Borromean windows of AAAAB and its parts, in soft-core wells

Particles move in the three-dimensional continuum at zero total momentum, with H = Σkᵢpᵢ² + gΣxᵢⱼ v(rᵢⱼ), p = −i∇ and v(r) = 2 exp(−(r/0.5)²) − exp(−r²). Here k = ħ²/2m is 1 for A and 1 for B, and x is 0 for AA and 1 for AB. Like particles are bosons. For AAB, AAAB and AAAAB, numbered as written, bound the critical g above which H has negative spectrum. Which can be bound while none of their parts is?

Bounds are rounded outwards (lower ones down, upper ones up), which can only narrow a proved window. The table's ratios come from the printed bounds, and are also rounded outwards.

Counting nodes at zero energy shows that p² + gv first binds at g₀ ∈ [4.1876, 4.1877]. So a pair binds at g₀(kᵢ + kⱼ)/x, which is in [8.375, 8.376] for AB.
If the kinetic energy T is at least Σaᵢⱼpᵢⱼ², with each pᵢⱼ conjugate to rᵢⱼ, then H ≥ 0 for g ≤ g₀ min(a/x). The naive shares (kᵢ + kⱼ)/(number of bodies − 1) drop each pair's overall motion, and Hall and Post's (kᵢ + kⱼ)(mᵢ + mⱼ)/Σm do not. Better still, take a simplex with squared edges Dᵢⱼ, put (Dⱼₗ − Dᵢₗ)/2Dᵢⱼ of each spectator's pₗ into pᵢⱼ, match T whenever pᵢ = −pⱼ and the rest vanish, and tune D until a is nearly proportional to x. Shares and their equations are exact rationals, used unrounded, and decimals of a/x are rounded down. In the other direction, a trial state has negative energy above g = ⟨T⟩/⟨−Σxv⟩.

AAB. For AB, the naive a/x = 1 gives 4.187, and Hall and Post's 4/3 gives 5.583. Edges D₁₂ = 38 and D₁₃ = 26 give p₁₂ = (p₁ − p₂)/2 and p₁₃ = (p₁ − p₃)/2 − (3/13)p₂. Matching needs
a₁₂ + (361/338) a₁₃ = 2
(1/4) a₁₂ + (725/676) a₁₃ = 2
so T = (4/363) p₁₂² + (676/363) (p₁₃² + p₂₃²). Now a/x ≥ 1.862, and nothing binds up to 7.797.

AAAB. For AB, the naive a/x = 2/3 gives 2.791, and Hall and Post's 1 gives 4.187. Edges D₁₂ = 136 and D₁₄ = 91 give p₁₂ = (p₁ − p₂)/2 and p₁₄ = (p₁ − p₄)/2 − (45/182)(p₂ + p₃). Matching needs
(3/2) a₁₂ + 1.1168 a₁₄ ≈ 2
(1/2) a₁₂ + 1.1278 a₁₄ ≈ 2
so T ≈ 0.01939 (p₁₂² + p₁₃² + p₂₃²) + 1.765 (p₁₄² + p₂₄² + p₃₄²). Now a/x ≥ 1.764, and nothing binds up to 7.386.

AAAAB. For AB, the naive a/x = 1/2 gives 2.093, and Hall and Post's 4/5 gives 3.350. Edges D₁₂ = 55 and D₁₅ = 36 give p₁₂ = (p₁ − p₂)/2 and p₁₅ = (p₁ − p₅)/2 − (19/72)(p₂ + p₃ + p₄). Matching needs
2 a₁₂ + 1.1671 a₁₅ ≈ 2
(3/4) a₁₂ + 1.1672 a₁₅ ≈ 2
so T ≈ 0.0002644 (p₁₂² + p₁₃² + p₁₄² + p₂₃² + p₂₄² + p₃₄²) + 1.713 (p₁₅² + p₂₅² + p₃₅² + p₄₅²). Now a/x ≥ 1.713, and nothing binds up to 7.173.

Sums of correlated Gaussians (their number and time in brackets) give upper bounds. The last column is the critical g relative to the g at which one of the cluster's pairs first binds, so it is at most 1.
cluster | critical g ≥ | ≤, small basis | ≤, large basis | ratio
AAB | 7.797 | 8.440 (8, 0.1 s) | 8.316 (32, 0.9 s) | [0.930, 0.993]
AAAB | 7.386 | 8.366 (6, 0.2 s) | 8.202 (28, 2.7 s) | [0.881, 0.980]
AAAAB | 7.173 | 8.181 (6, 1.0 s) | 8.069 (28, 24 s) | [0.856, 0.964]
AAB is bound with no bound part for 8.316 < g ≤ 8.375. AAAB has negative spectrum before any pair does, but AAB is only excluded up to 7.797, so which of them binds first is undecided. AAAAB has negative spectrum before any pair does, but AAAB is only excluded up to 7.386, so which of them binds first is undecided.